NH⁷⁺ at a bond length of 1, 5dδ state: a lower bound for an excited state, by cutting at its nodes

An electron moves around two fixed nuclei on the z axis: A, of charge 7, at z = −0.5, and B, of charge 1, at z = 0.5. Its distances are a from A and b from B. In atomic units, without the constant Coulomb energy between A and B,
  H = −∇²/2 + V, with V = −7/a − 1/b.
Use the prolate spheroidal coordinates λ = a + b and μ = a − b, and let p = λ² − μ², so that λ ≥ 1, −1 ≤ μ ≤ 1 and V = 12μ/p − 16λ/p. The eigenfunctions with angular momentum 2 about the axis can be taken to be (x + iy)² times a function of λ times a function of μ. E is the energy of the one with two nodes in λ and no nodes in μ, named here by its united-atom limit. Numerically, E ≈ −1.23885 (computed). The task is to prove E ≥ −1.2396 without a basis set.

With the factor (x + iy)² taken out, 0.5p(H + 1.2396) acts as the sum of
  L = −(λ² − 1)∂²/∂λ² − 6λ∂/∂λ + 0.6198λ² − 8λ and
  M = −(1 − μ²)∂²/∂μ² + 6μ∂/∂μ + 6μ − 0.6198μ².
Let F be L's eigenvalue with two nodes, and G be M's with no nodes. If −1.2396 is replaced by a higher energy, F + G falls, because p > 0, and it vanishes at E. So the claim is that F + G ≥ 0. Numerically F ≈ 0.9385 and G ≈ −0.9274, so the two lower bounds can afford to lose 0.0111 between them.

To bound an eigenvalue with n nodes, cut the range at any n points. Vanishing there is n conditions, so by the min–max principle the eigenvalue is at least the lowest of the pieces' own lowest eigenvalues, for functions that vanish at the cuts. Nothing is lost if the cuts are at the true nodes. By Barta's inequality, a piece's lowest eigenvalue is at least the infimum of w = Lφ/φ, or Mφ/φ, for any smooth φ that is positive inside it. Take φ to be exp(−S) times a factor that vanishes at the cuts, with separate coefficients in S on each piece. Each round works on one variable, and first tries moving its cuts, if any are free to move. If there are none, or that wins back too little of the loss, it adds a term instead. The terms to try are drawn at random from a short list, with some constants sized from the computed mean of λ on its outermost piece. They are judged by the total over the pieces, since moving the cuts can share out a gain. Optimized values are only computed. The losses come from the printed numbers, as does the final percentage, which is rounded up.

A hydrogen-like 5d orbital with this energy has its radial nodes at r ≈ 1.38 and 3.06. At that distance from the axis in the midplane, λ = √(1 + 4r²), so first cut at λ = 2.9 and 6.2. With only λ in S, some piece has no bound (computed), so include ln(λ) too.
On 1 ≤ λ ≤ 2.9, with φ = (2.9 − λ) exp(−αλ − β ln(λ)),
  w = −β(λ² − 1)/λ² + 6β + (6α − 8)λ + 0.6198λ² − 2β(λ² − 1)/(λ(2.9 − λ)) − 2α(λ² − 1)/(2.9 − λ) + 6λ/(2.9 − λ) − (β/λ + α)²(λ² − 1).
The best choice is α ≈ 1.125 and β ≈ −0.0690, for which inf w ≈ 2.11.
On 2.9 ≤ λ ≤ 6.2, with φ = (6.2 − λ)(λ − 2.9) exp(−αλ − β ln(λ)),
  w = −β(λ² − 1)/λ² + 6β + (6α − 8)λ + 0.6198λ² + 2β(9.1 − 2λ)(λ² − 1)/(λ(6.2 − λ)(λ − 2.9)) − (2 + 54.6λ − 14λ²)/((6.2 − λ)(λ − 2.9)) + 2α(9.1 − 2λ)(λ² − 1)/((6.2 − λ)(λ − 2.9)) − (β/λ + α)²(λ² − 1).
The best choice is α ≈ 0.702 and β ≈ 0.491, for which inf w ≈ −0.38.
On λ ≥ 6.2, with φ = (λ − 6.2) exp(−αλ − β ln(λ)),
  w = −β(λ² − 1)/λ² + 6β + (6α − 8)λ + 0.6198λ² + 2β(λ² − 1)/(λ(λ − 6.2)) + 2α(λ² − 1)/(λ − 6.2) − 6λ/(λ − 6.2) − (β/λ + α)²(λ² − 1).
The best choice is α ≈ 0.787 and β ≈ −1.42, for which inf w ≈ −1.42.

μ needs no cut.
On −1 ≤ μ ≤ 1, with φ = exp(−αμ),
  w = −α²(1 − μ²) + (6 − 6α)μ − 0.6198μ².
The best choice is α ≈ 0.969, for which inf w ≈ −0.966.

Round 1. The bounds lose 2.4 on F and 0.039 on G, so work on F. The lowest piece is λ ≥ 6.2. A piece's level rises as it shrinks, so adjust the cuts numerically, towards equal bounds. Rounded, the new cuts are at λ = 3.164 and 6.544, and inf w on the pieces is 0.687, 0.695 and 0.688.

Round 2. The bounds lose 0.25 on F and 0.039 on G, so work on F. An attempt to move the cuts gains little. The piece whose bound is furthest below its own computed level is λ ≥ 6.544, where the best S is about 0.7872λ − 1.57 ln(λ), for which w is 21.74, 1.11, 1.45, 6.94 and 18.92 at λ = 6.8, 8.4, 11.6, 19.6 and 35.3. Try another term in S:
  term | inf w on each piece
  1/(10 + λ) | 0.781, 0.699, 0.941
  1/(1 + λ) | 0.729, 0.699, 1.443
  1/λ | 0.768, 0.698, 1.458
  λ³ | 0.791, 0.700, 0.688
  ln(10 + λ) | 0.782, 0.699, 1.423
On the unbounded piece, λ² or λ³ would send w to −∞, so neither is ever used there, and the last entry in such a row is just the old bound.
Keep 1/λ, which has the highest total, so that S = αλ + β ln(λ) + γ/λ.

Round 3. The bounds lose 0.24 on F and 0.039 on G, so work on F. The lowest piece is 3.164 ≤ λ ≤ 6.544. A piece's level rises as it shrinks, so adjust the cuts numerically, towards equal bounds. Rounded, the new cuts are at λ = 3.1342 and 6.4667, and inf w on the pieces is 0.9168, 0.9162 and 0.9166.

Round 4. The bounds lose 0.022 on F and 0.039 on G, so work on G. The best S is about 0.97μ, for which w is −0.843, −0.951, −0.941, −0.818 and −0.591 at μ = −0.9, −0.5, 0, 0.4 and 0.8. Try another term in S:
  term | inf w
  μ² | −0.9337
  ln(2 − μ) | −0.9414
  μ³ | −0.9535
Keep μ², so that S = αμ + βμ².

Round 5. The bounds lose 0.022 on F and 0.0063 on G, so work on F. An attempt to move the cuts gains little. The piece whose bound is furthest below its own computed level is λ ≥ 6.4667, where the best S is about 0.749893λ − 0.14 ln(λ) + 10.2/λ, for which w is 2.942, 0.919, 0.917, 2.942 and 25.611 at λ = 6.7, 8.3, 11.5, 19.5 and 35.3. Try another term in S:
  term | inf w on each piece
  1/(1 + λ) | 0.9348, 0.9167, 0.9354
  ln(10 + λ) | 0.9354, 0.9167, 0.9274
  λ³ | 0.9396, 0.9167, 0.9166
Keep 1/(1 + λ), which has the highest total, so that S = αλ + β ln(λ) + γ/λ + δ/(1 + λ).

Round 6. The bounds lose 0.022 on F and 0.0063 on G, so work on F. The lowest piece is 3.1342 ≤ λ ≤ 6.4667. A piece's level rises as it shrinks, so adjust the cuts numerically, towards equal bounds. Rounded, the new cuts are at λ = 3.1349 and 6.4661, and inf w on the pieces is 0.9312, 0.9317 and 0.9312.

Round 7. The bounds lose 0.0073 on F and 0.0063 on G, so work on F. An attempt to move the cuts gains little. The piece whose bound is furthest below its own computed level is λ ≥ 6.4661, where the best S is about 0.7872736λ − 1.2765 ln(λ) + 24.39/λ − 26.4/(1 + λ), for which w is 1.9306, 0.9337, 0.9317, 1.5011 and 4.6486 at λ = 6.7, 8.3, 11.5, 19.5 and 35.3. Try another term in S:
  term | inf w on each piece
  ln(10 + λ) | 0.9357, 0.9317, 0.9443
  λ³ | 0.9374, 0.9317, 0.9312
  ln(1 + λ) | set aside, as the coefficients grow too large
Keep ln(10 + λ), which has the highest total of the rest, so that S = αλ + β ln(λ) + γ/λ + δ/(1 + λ) + η ln(10 + λ).

Round 8. The bounds lose 0.0068 on F and 0.0063 on G, so work on F. The lowest piece is 3.1349 ≤ λ ≤ 6.4661. A piece's level rises as it shrinks, so adjust the cuts numerically, towards equal bounds. Rounded, the new cuts are at λ = 3.13465 and 6.46504, and inf w on the pieces is 0.9369, 0.9369 and 0.9369.

The bounds are now about 0.9369 and −0.9337, whose sum is safely positive. So it is enough to prove F ≥ 0.935 and G ≥ −0.935. On each piece, try subsets of the terms, and keep the fewest that leave room for rounding. Round their coefficients one at a time, optimizing the rest again. With these rounded coefficients, each piece's inequality is one for a polynomial on an interval, and is proved by Bernstein subdivision:
  1 ≤ λ ≤ 3.13465: φ = (3.13465 − λ) exp(−S) with S = 6.41λ + 27.728 ln(λ) + 5.4/λ + 64/(1 + λ) − 130 ln(10 + λ) gives w ≥ 0.935
  3.13465 ≤ λ ≤ 6.46504: φ = (6.46504 − λ)(λ − 3.13465) exp(−S) with S = 0.7868λ − 0.077 ln(λ) − 0.03/λ gives w ≥ 0.935
  λ ≥ 6.46504: φ = (λ − 6.46504) exp(−S) with S = 0.73768λ − 12.185 ln(λ) + 57.7/λ − 120/(1 + λ) + 14 ln(10 + λ) gives w ≥ 0.935
  −1 ≤ μ ≤ 1: φ = exp(−S) with S = 0.984μ + 0.018μ² gives w ≥ −0.935
Hence F + G ≥ 0, and E ≥ −1.2396, which is within 0.061% of the computed E.